The size of the ground state of the Morse potential, from energies alone

In the continuum in three dimensions, H = −∇² + V(r) (ħ = 1, mass ½), with V(r) = 20(2e^(−2r) − 2e^(−r)). Without its wavefunction, bound the ground state's kinetic energy ⟨T⟩, ⟨r²⟩, ⟨1/r⟩, the probability P of r < 1.2, and the polarizability α, defined by the second-order shift −½αF² under a potential Fz. Each gap is relative to the middle of its interval.

Bounds are rounded outwards (lower ones down, upper ones up), and the least transition energy Δ is rounded down. Gaps and other percentages come from the printed numbers.

Validated node counts give −6.748302 < E < −6.748301 for the ground state, and put the lowest p level above −4.491129. So every dipole transition costs at least Δ = 2.25717. The Thomas–Reiche–Kuhn sum Σ(Eₙ − E)|⟨n|z|0⟩|² = 1 then gives ⟨r²⟩ ≤ 3/Δ ≤ 1.3291 and ⟨T⟩ ≥ 3Δ/4 ≥ 1.6928 (Bertlmann–Martin).

For any f, the ground-state energy E(δ) of H + δf is concave in δ, with slope ⟨f⟩ at 0. So ⟨f⟩ lies between (E(δ) − E)/δ and (E − E(−δ))/δ, which need only lower bounds on E(±δ) and the upper bound on E. A numerical wavefunction was used to choose the size of δ, but any δ gives valid bounds.

For f = T, which changes the mass:
δ | E(δ) above | lower | E(−δ) above | upper | gap
0.1 | −6.58062 | 1.676 | −6.92506 | 1.768 | 5.3%
0.02 | −6.714075 | 1.711 | −6.782890 | 1.730 | 1.1%
0.004 | −6.741428 | 1.7182 | −6.755190 | 1.7223 | 0.24%

For f = r², H − δf is unbounded below, which gives no upper bound:
δ | E(δ) above | lower
0.2 | −6.49265 | 1.278
0.04 | −6.695679 | 1.315
0.008 | −6.737712 | 1.3236

For f = 1/r:
δ | E(δ) above | lower | E(−δ) above | upper | gap
0.2 | −6.51727 | 1.155 | −6.98424 | 1.180 | 2.1%
0.04 | −6.701709 | 1.1648 | −6.795090 | 1.1698 | 0.43%
0.008 | −6.738968 | 1.1666 | −6.757644 | 1.1679 | 0.11%

For P, f is 1 inside r = 1.2 and 0 outside:
δ | E(δ) above | lower | E(−δ) above | upper | gap
0.2 | −6.61898 | 0.646 | −6.88026 | 0.660 | 2.1%
0.04 | −6.722223 | 0.6519 | −6.774485 | 0.6546 | 0.41%
0.008 | −6.743077 | 0.65300 | −6.753530 | 0.65363 | 0.096%

From ⟨T⟩ ≤ 1.7223, Heisenberg's inequality gives ⟨r²⟩ ≥ 2.25/⟨T⟩ ≥ 1.3063, and its Coulomb version gives ⟨1/r⟩ ≤ √⟨T⟩ ≤ 1.3124. The first is exact for a Gaussian and the second for an exponential. At the uncertified true values, ⟨T⟩ ≈ 1.7203, ⟨r²⟩ ≈ 1.3259 and ⟨1/r⟩ ≈ 1.1673, these two inequalities miss by 1.4% and 12%, while the sum rule misses ⟨r²⟩ by 0.24% and ⟨T⟩ by 1.6%.

Altogether 1.3236 ≤ ⟨r²⟩ ≤ 1.3291. Since α = 2Σ|⟨n|z|0⟩|²/(Eₙ − E), Cauchy–Schwarz with the sum rule gives α ≥ ⟨r²⟩²/4.5 ≥ 0.3893 (Kirkwood), and replacing each denominator by Δ gives α ≤ 2⟨r²⟩/(3Δ) ≤ 0.3926.

The same steps for other parameters, each with its own small δ:
- V = 20(5e^(−2r) − 2e^(−r)) has Δ = 0.57563 and 0.4317 ≤ ⟨T⟩ ≤ 0.7517, so 2.993 ≤ ⟨r²⟩ ≤ 5.212, which miss the uncertified 4.6925 by 36% and 11%. Concavity gives ⟨r²⟩ ≥ 4.689, so 4.88 ≤ α ≤ 6.04.
- V = 20(12e^(−2r) − 2e^(−r)) has Δ = 0.2161 and 0.1620 ≤ ⟨T⟩ ≤ 0.3962, so 5.678 ≤ ⟨r²⟩ ≤ 13.89, which miss the uncertified 11.914 by 52% and 17%. Concavity gives ⟨r²⟩ ≥ 11.90, so 31.4 ≤ α ≤ 42.9.
- V = 80(2e^(−2r) − 2e^(−r)) has Δ = 3.6946 and 2.770 ≤ ⟨T⟩ ≤ 3.238, so 0.6948 ≤ ⟨r²⟩ ≤ 0.812, which miss the uncertified 0.78490 by 11% and 3.5%. Concavity gives ⟨r²⟩ ≥ 0.7843, so 0.136 ≤ α ≤ 0.147.